The order of the low levels of BeH₃⁵⁺ (60° rhombus, R = 1.25 bohr)

Two electrons move in the continuum around fixed nuclei: Be, H(1), H(2) and H(3) go round a rhombus of side R, whose angle at Be is 60°, where R = 1.25. In atomic units Ĥ = h₁ + h₂ + 1/r₁₂, with h = −∇²/2 − 4/r_Be − 1/r_H(1) − 1/r_H(2) − 1/r_H(3). Energies omit the nuclear repulsion, 3·1/1.25 + 2·4/1.25 + 4/2.165 ≈ 10.648. The point group is C2v, with Be at (0, 0, 0.62), H(1) at (0, 0.63, −0.46), H(2) at (0, 0, −1.55) and H(3) at (0, −0.63, −0.46). Levels are numbered 1¹A₁, 2¹A₁, … in each sector. How much of their order can be proved?

Bounds are rounded outwards (lower ones down, upper ones up). Gaps come from the printed numbers.

The states of h below −1.17 are counted by the eigenvalues above 1 of its Birman–Schwinger kernel. Expanding that in 2024 Sturmians, with a bound on the rest, shows that eigenvalue number 30 is at most 0.982, so there are only 29: 12×a₁ + 7×b₂ + 7×b₁ + 3×a₂. Gaussian orbitals |i⟩ approximate those, and 6×a₁ + 2×b₂ + 2×b₁ + a₂ more allow for correlation. Bounds on their residuals prove h ≥ Σ eᵢ|i⟩⟨i| − 1.17(1 − P), where P projects on all 40. These are the main ones used below, with their radius about the centre of charge, their mean inverse distance from each kind of centre (which shows where they sit) and their e:

orbital | √⟨r²⟩ | ⟨1/r_Be⟩ | ⟨1/r_H(1)⟩ | ⟨1/r_H(2)⟩ | e
1a₁ | 0.736 | 3.98 | 0.82 | 0.47 | −10.084
2a₁ | 1.01 | 1.03 | 1.30 | 0.85 | −5.068
1b₂ | 1.19 | 1.01 | 1.01 | 0.55 | −4.139
1b₁ | 1.25 | 1.07 | 0.75 | 0.49 | −3.840
3a₁ | 1.7 | 1.08 | 0.56 | 0.39 | −3.395
4a₁ | 1.6 | 0.76 | 0.79 | 1.28 | −3.214
2b₂ | 1.6 | 0.78 | 0.84 | 0.61 | −2.780
2b₁ | 1.8 | 0.66 | 0.65 | 0.62 | −2.531
5a₁ | 2.2 | 0.59 | 0.61 | 0.49 | −2.356

Without repulsion a configuration has its bare energy, the sum of its e. A state with an electron outside P is only known to lie above −10.084 − 1.17 = −11.254, a ceiling on every bound from these orbitals. Bazley's projection restores part of the repulsion: by Cauchy–Schwarz, 1/r₁₂ is at least the operator that is (Q r₁₂ Q)⁻¹ on a set Q of configurations and 0 elsewhere, so that replacement lowers every level. Here Q holds all 1600 products, and the true Ĥ in the same space gives upper bounds (24 s). Each gap is relative to the level's distance below the one-electron ion at −10.079.

level | leading configuration (uncertified) | its bare energy | lower | upper | gap
1¹A₁ | (1a₁)² 98% | −10.084 − 10.084 = −20.168 | −18.044 | −17.818 | 2.9%
1³A₁ | 1a₁ 2a₁ 98% | −10.084 − 5.068 = −15.152 | −14.338 | −14.320 | 0.42%
2¹A₁ | 1a₁ 2a₁ 95% | −10.084 − 5.068 = −15.152 | −14.234 | −14.185 | 1.2%
1³B₂ | 1a₁ 1b₂ 97% | −10.084 − 4.139 = −14.223 | −13.362 | −13.340 | 0.67%
1¹B₂ | 1a₁ 1b₂ 95% | −10.084 − 4.139 = −14.223 | −13.297 | −13.260 | 1.2%
1³B₁ | 1a₁ 1b₁ 96% | −10.084 − 3.840 = −13.924 | −13.033 | −13.014 | 0.65%
1¹B₁ | 1a₁ 1b₁ 93% | −10.084 − 3.840 = −13.924 | −12.957 | −12.921 | 1.3%
2³A₁ | 1a₁ 4a₁ 91% | −10.084 − 3.214 = −13.298 | −12.690 | −12.666 | 0.93%
3³A₁ | 1a₁ 3a₁ 90% | −10.084 − 3.395 = −13.479 | −12.664 | −12.637 | 1.1%
3¹A₁ | 1a₁ 4a₁ 83% | −10.084 − 3.214 = −13.298 | −12.629 | −12.573 | 2.2%
4¹A₁ | 1a₁ 3a₁ 83% | −10.084 − 3.395 = −13.479 | −12.580 | −12.515 | 2.7%
2³B₂ | 1a₁ 2b₂ 94% | −10.084 − 2.780 = −12.864 | −12.183 | −12.153 | 1.4%
2¹B₂ | 1a₁ 2b₂ 90% | −10.084 − 2.780 = −12.864 | −12.149 | −12.103 | 2.3%
2³B₁ | 1a₁ 2b₁ 94% | −10.084 − 2.531 = −12.615 | −12.023 | −12.001 | 1.1%
2¹B₁ | 1a₁ 2b₁ 90% | −10.084 − 2.531 = −12.615 | −11.999 | −11.967 | 1.7%
4³A₁ | 1a₁ 5a₁ 94% | −10.084 − 2.356 = −12.440 | −11.919 | −11.901 | 0.99%
5¹A₁ | 1a₁ 5a₁ 91% | −10.084 − 2.356 = −12.440 | −11.905 | −11.878 | 1.5%

The same calculation puts every other level at −11.820 or above, so exactly 9·1 + 8·3 = 33 states lie lower, counting each level's spin and spatial degeneracy. The proved order is 1¹A₁ < 1³A₁ < 2¹A₁ < 1³B₂ < 1¹B₂ < 1³B₁ < 1¹B₁ < 2³A₁ < 3³A₁ < {3¹A₁, 4¹A₁} < 2³B₂ < 2¹B₂ < 2³B₁ < 2¹B₁ < {4³A₁, 5¹A₁}, with overlapping enclosures in braces. Repulsion puts 2³A₁ below 4¹A₁, although 1a₁ 4a₁ starts 0.181 above 1a₁ 3a₁.

Separate Temple–Lehmann bounds with correlated Gaussians narrow 1¹A₁ to [−17.8313613, −17.8313296], 1³A₁ to [−14.322364, −14.322233], 2¹A₁ to [−14.19086, −14.19042] and 1³B₂ to [−13.343148, −13.342843].

Where one configuration makes up at least half of both a triplet and a singlet of the same symmetry, the best of these enclosures test Hund's rule. The means are those of the pure configuration in each spin:

configuration | levels | ⟨r₁₂⟩ | ⟨1/r₁₂⟩ | singlet − triplet | lower level
1a₁ 2a₁ | 1³A₁, 2¹A₁ | 1.35, 1.29 | 0.860, 1.03 | [0.131373, 0.131944] | triplet
1a₁ 1b₂ | 1³B₂, 1¹B₂ | 1.28, 1.21 | 0.924, 1.06 | [0.045843, 0.083148] | triplet
1a₁ 1b₁ | 1³B₁, 1¹B₁ | 1.24, 1.17 | 0.962, 1.12 | [0.057, 0.112] | triplet
1a₁ 4a₁ | 2³A₁, 3¹A₁ | 1.94, 1.92 | 0.642, 0.742 | [0.037, 0.117] | triplet
1a₁ 3a₁ | 3³A₁, 4¹A₁ | 1.37, 1.32 | 0.878, 1.06 | [0.057, 0.149] | triplet
1a₁ 2b₂ | 2³B₂, 2¹B₂ | 1.68, 1.65 | 0.732, 0.799 | [0.004, 0.080] | triplet
1a₁ 2b₁ | 2³B₁, 2¹B₁ | 1.93, 1.91 | 0.631, 0.671 | [0.002, 0.056] | triplet
1a₁ 5a₁ | 4³A₁, 5¹A₁ | 2.15, 2.15 | 0.559, 0.583 | [−0.004, 0.041] | undecided